Relaxation of a shock in a biased exclusion process with up to 3 particles a site

A particle hops from a site with a to a neighbour with b at rate u(a)v(b) times 9/10 to the right and 1/10 to the left, where u(1…3) = 1, 2, 1 and v(0…2) = 1, 2, 2. Detailed balance makes minus the generator similar to a symmetric H = Σhᵢ on the infinite chain. Bound Δ, the infimum of its positive spectrum over finite changes to the empty chain, the full chain and the kink that is empty on the left and full on the right.

All bounds are rounded outwards (lower ones down, upper ones up). The percentage width comes from the printed bounds, as does the percentage after “more than”, which is rounded up.

By occupations, minus the generator has these nonzero blocks on one bond:
01 10: [[1,−1], [−9,9]]/10, eigenvalues 0, 1
02 11 20: [[1,−1,0], [−9,10,−1], [0,−9,9]]/5, eigenvalues 0, 7/5, 13/5
03 12 21 30: [[1,−1,0,0], [−18,22,−4,0], [0,−36,38,−2], [0,0,−9,9]]/10, characteristic polynomial x(20x³ − 140x² + 253x − 124), eigenvalues 0, 0.815, 1.70, 4.49
13 22 31: [[1,−1,0], [−18,20,−2], [0,−9,9]]/5, characteristic polynomial x(25x² − 150x + 173), eigenvalues 0, (15 − 2√13)/5, (15 + 2√13)/5
23 32: [[1,−1], [−9,9]]/5, eigenvalues 0, 2
The largest eigenvalue of any block is at most 9/2. The slowest blocks on two bonds are
001 010 100: [[1,−1,0], [−9,10,−1], [0,−9,9]]/10, eigenvalues 0, 7/10, 13/10
002 011 020 101 110 200: [[2,−2,0,0,0,0], [−18,21,−2,−1,0,0], [0,−18,20,0,−2,0], [0,−9,0,10,−1,0], [0,0,−18,−9,29,−2], [0,0,0,0,−18,18]]/10, characteristic polynomial x(5x − 7)(5x − 13)(100x³ − 600x² + 1019x − 492), eigenvalues 0, 0.841, 7/5, 1.68, 13/5, …
3 particles: eigenvalues 0, 0.767, 0.852, 0.938, 1.71, …
4 particles: eigenvalues 0, 0.842, 0.943, 1.03, 1.56, …
5 particles: eigenvalues 0, 0.864, 0.969, 1.39, 1.70, …
6 particles: eigenvalues 0, 0.816, 0.866, 1.32, 1.77, …

Upper bounds. A lone particle or hole has the band w(1 − (3/5)cos k), with w = 1 or 2, so Δ ≤ 2/5. A kink's sector has exactly one zero mode, so by min–max the second level of any truncation is at least Δ. The configurations …00133…, …001033…, …002233…, …0010033…, …0011233…, …003133…, …0023233… give [[3,−1,−2,0,0,0,0], [−9,11,0,−1,−1,0,0], [−36,0,44,0,−2,−4,−2], [0,−9,0,11,0,0,0], [0,−18,−18,0,45,0,0], [0,0,−18,0,0,21,0], [0,0,−18,0,0,0,24]]/10, whose lowest level is about 0.0101 and whose second is at most 0.837. A droplet, a few particles in the empty chain or holes in the full one, has no zero mode, so its first level counts. It is taken up to translation, at k = 0. Keeping more and more configurations:
sector of | configurations kept | Δ ≤ | seconds, including any abandoned larger truncations
…0033… | 5, 22, 198 | 1.25, 0.646, 0.460 | 0.6
…00133… | 7, 27, 232 | 0.837, 0.570, 0.449 | 0.7
…00233… | 7, 27, 232 | 1.20, 0.653, 0.461 | 0.8
…00200… | 3, 5, 9, 15, 31 | 1.07, 0.953, 0.862, 0.825, 0.806 | 0.04
…00300… | 6, 15, 45, 120, 496 | 0.833, 0.830, 0.830, 0.830, 0.830 | 1
…003100… | 10, 31, 122, 441 | 0.987, 0.879, 0.877, 0.877 | 1
…33133… | 3, 5, 9, 15, 31 | 1.31, 1.29, 1.29, 1.29, 1.29 | 0.03
…33033… | 6, 15, 45, 120, 496 | 0.855, 0.853, 0.853, 0.853, 0.853 | 1
…330233… | 10, 31, 122, 441 | 0.924, 0.914, 0.913, 0.913 | 1

Lower bounds. Let εₘ be the least nonzero level of m consecutive terms with open ends. Terms more than 1 apart commute, so their products are ≥ 0, and ‖h‖ ≤ 9/2. Squaring the block and adding its translates, as Knabe did, then gives Δ ≥ (mεₘ − 9/2)/(m − 1), which no length below makes positive. More flexibly, a semidefinite program makes Σᵢⱼhᵢhⱼ/(m − |i − j|) − γΣhᵢ/m + Y⊗1 − 1⊗Y ≥ 0 on the block, where Y acts on the excited states of m − 1 terms, within each class of strings that they connect. Over all translates Y cancels and only distant products are missing, so H² ≥ γH and Δ ≥ γ.
m | largest matrix | εₘ ≥ | particles in it | unknowns in Y | γ | seconds
2 | 12 | 7/10 | 1 | 14 | 0.399999 | 0.05
3 | 44 | 0.5757 | 1 | – | not run | 0.02
4 | 155 | 0.5145 | 1 | – | not run | 0.1
5 | 580 | 0.4803 | 1 | – | not run | 1

At m = 2, setting Y = 0 costs under 0.1% of γ.

So 0.399999 ≤ Δ ≤ 2/5, a width of under 0.001% of the upper bound. No kink or droplet has a positive level more than 0.00025% below the lower of the lone particle's and hole's bands.